Ground-state bootstrap of a double well coupled to three harmonic modes

On the whole of ℝ⁴, with ħ = 1, H = ½(p_x² + p_y² + p_z² + p_w²) + V and
  V = (x² − 1)² + 3(y − x²/2)² + 0.25z² + 2x²z² + 2(w − x)².
Bound the ground energy E₀ on both sides.

Bounds, including derived ones, are rounded outwards (lower ones down, upper ones up). Widths, growth factors and percentages come from the printed numbers, and keep two significant digits.

Expanded, V = 1.75x⁴ + 2x²z² − 3x²y − 4xw + 3y² + 0.25z² + 2w² + 1. The ground state is invariant under z → −z and (x, w) → (−x, −w). The partial derivatives of V are
  V_x = 7x³ + 4xz² − 6xy − 4w
  V_y = −3x² + 6y
  V_z = 4x²z + 0.5z
  V_w = −4x + 4w
Stationarity, ⟨[H, O]⟩ = 0, gives
  O = xp_x: ⟨p_x²⟩ = 7⟨x⁴⟩ + 4⟨x²z²⟩ − 6⟨x²y⟩ − 4⟨xw⟩
  O = yp_y: ⟨p_y²⟩ = −3⟨x²y⟩ + 6⟨y²⟩
  O = zp_z: ⟨p_z²⟩ = 4⟨x²z²⟩ + 0.5⟨z²⟩
  O = wp_w: ⟨p_w²⟩ = −4⟨xw⟩ + 4⟨w²⟩
  O = p_y: −3⟨x²⟩ + 6⟨y⟩ = 0
  O = xp_w − wp_x: −7⟨x³w⟩ − 4⟨xz²w⟩ + 6⟨xyw⟩ − 4⟨x²⟩ + 4⟨xw⟩ + 4⟨w²⟩ = 0
So E₀ = ⟨ε⟩, with ε = 5.25x⁴ + 6x²z² − 7.5x²y − 8xw + 6y² + 0.5z² + 4w² + 1.

Every state has ⟨O†O⟩ ≥ 0, and the ground state also has ⟨O†[H, O]⟩ ≥ 0, as O cannot lower its energy. For O = ∂_x + W, with a polynomial W, these are ⟨P⟩ ≥ 0 and ⟨N⟩ ≥ 0, where
  P = xV_x + W² − W_x, N = ½V_xx − 2WV_x + 0.5|∇W|², and likewise in the other variables.

From below:
  O = ∂_x + 1.6x − 1.3w: P₁ = 7x⁴ + 4x²z² − 6x²y + 2.56x² − 8.16xw + 1.69w² − 1.6
  O = ∂_y + 2.4y − 1.2x²: P₂ = 1.44x⁴ − 8.76x²y + 11.76y² − 2.4
  O = ∂_z + 0.7z: P₃ = 4x²z² + 0.99z² − 0.7
  O = ∂_w − 1.3x + 1.5w: P₄ = 1.69x² − 7.9xw + 6.25w² − 1.5
  ε − 0.5P₁ − 0.5P₂ − 0.5P₃ − 0.5P₄ = 1.03x⁴ + 2x²z² − 0.12x²y − 2.125x² + 0.03xw + 0.12y² + 0.005z² + 0.03w² + 4.1
This equals 2.9 + 0.005z² + 2x²z² + Σ vᵀGv, where the positive pivots of G's Gaussian elimination show that it is a sum of squares:
  v = (y, x², 1), G = [0.12, −0.06, 0; −0.06, 1.03, −1.0675; 0, −1.0675, 1.2], pivots ≈ 0.12, 1.0, 0.060
  v = (w, x), G = [0.03, 0.015; 0.015, 0.01], pivots ≈ 0.030, 0.0025
Hence E₀ ≥ 2.9.

Give weight 1 to x and z and weight 2 to y, w and each momentum. Both conditions, for all O up to a total weight, and stationarity, for products of two such O, form a semidefinite program in the moments. Its least and greatest ⟨H⟩ bound E₀, and its duals are checked exactly. The width between the bounds is relative to the zero-point energy, E₀ − min V ≈ 4.23.

constraints | free moments | lower | upper | width | seconds
⟨V⟩ with position moments only | 11 | 0 | none | — | 0.04
weight 2, without ⟨O†[H, O]⟩ ≥ 0 | 10 | 3.05 | none | — | 0.06
weight 2 (12 operators) | 10 | 3.05 | 5.31 | 0.53 | 0.08
weight 3 (28 operators) | 34 | 4.205 | 4.48 | 0.065 | 0.2
weight 4 (72 operators) | 86 | 4.23437 | 4.23546 | 2.6×10⁻⁴ | 2
weight 5 (144 operators) | 222 | 4.2345352 | 4.2345499 | 3.5×10⁻⁶ | 49

Trial states give E₀ ≤ 4.59 (Hartree product) and E₀ ≤ 4.2345401 (20 oscillator states a variable). The bootstrap's upper bound passes the first at weight 3.

With constraints left out at weight 4, each bound's distance from the opposite end of the best interval, [4.2345352, 4.2345401], grows by the factor in brackets:

restriction | lower | upper
no product of two momenta | 4.2324 (×13) | 4.250 (×17)
no O above weight 2 mixes variables | 4.13 (×610) | 4.74 (×550)
no O above weight 2 mixes three variables | 4.23425 (×1.7) | 4.2363 (×1.9)
no O of weight 4 acts on z | 4.2307 (×23) | 4.289 (×59)
no O of weight 4 acts on w | 4.2334 (×6.7) | 4.247 (×13)

The same constraints bound other means. The further columns are uncertified.

mean of | certified at weight 4 | a loose optimum at weight 2, without ⟨O†[H, O]⟩ ≥ 0 | Hartree product state
y | [0.18095, 0.18166] | 0.52 | 0.11
x² | [0.3619, 0.3634] | 1.03 | 0.22
y² | [0.25327, 0.25352] | 0.47 | 0.22
z² | [0.3940, 0.3959] | 0.71 | 0.43
w² | [0.4444, 0.4459] | 1.06 | 0.25
x²y² | [0.11718, 0.11771] | not fixed | 0.048
z²w² | [0.15880, 0.15911] | not fixed | 0.11
y²w² | [0.12857, 0.12908] | not fixed | 0.054
x⁴ | [0.3292, 0.3307] | 1.07 | 0.13

The covariance of x² and y² is in [0.0250, 0.0261], so they are correlated. A Gaussian with variances 0.21, 0.2, 0.43 and 0.25, centred at (0, 0.11, 0, 0), gives E₀ ≤ 4.598, above the best upper bound by 8.6% of the zero-point energy. The harmonic approximation min V + ½Σω, with min V ≈ 0 and ω ≈ 1.36, 2.12, 2.21, 4.61, gives 5.15, which is provably too high.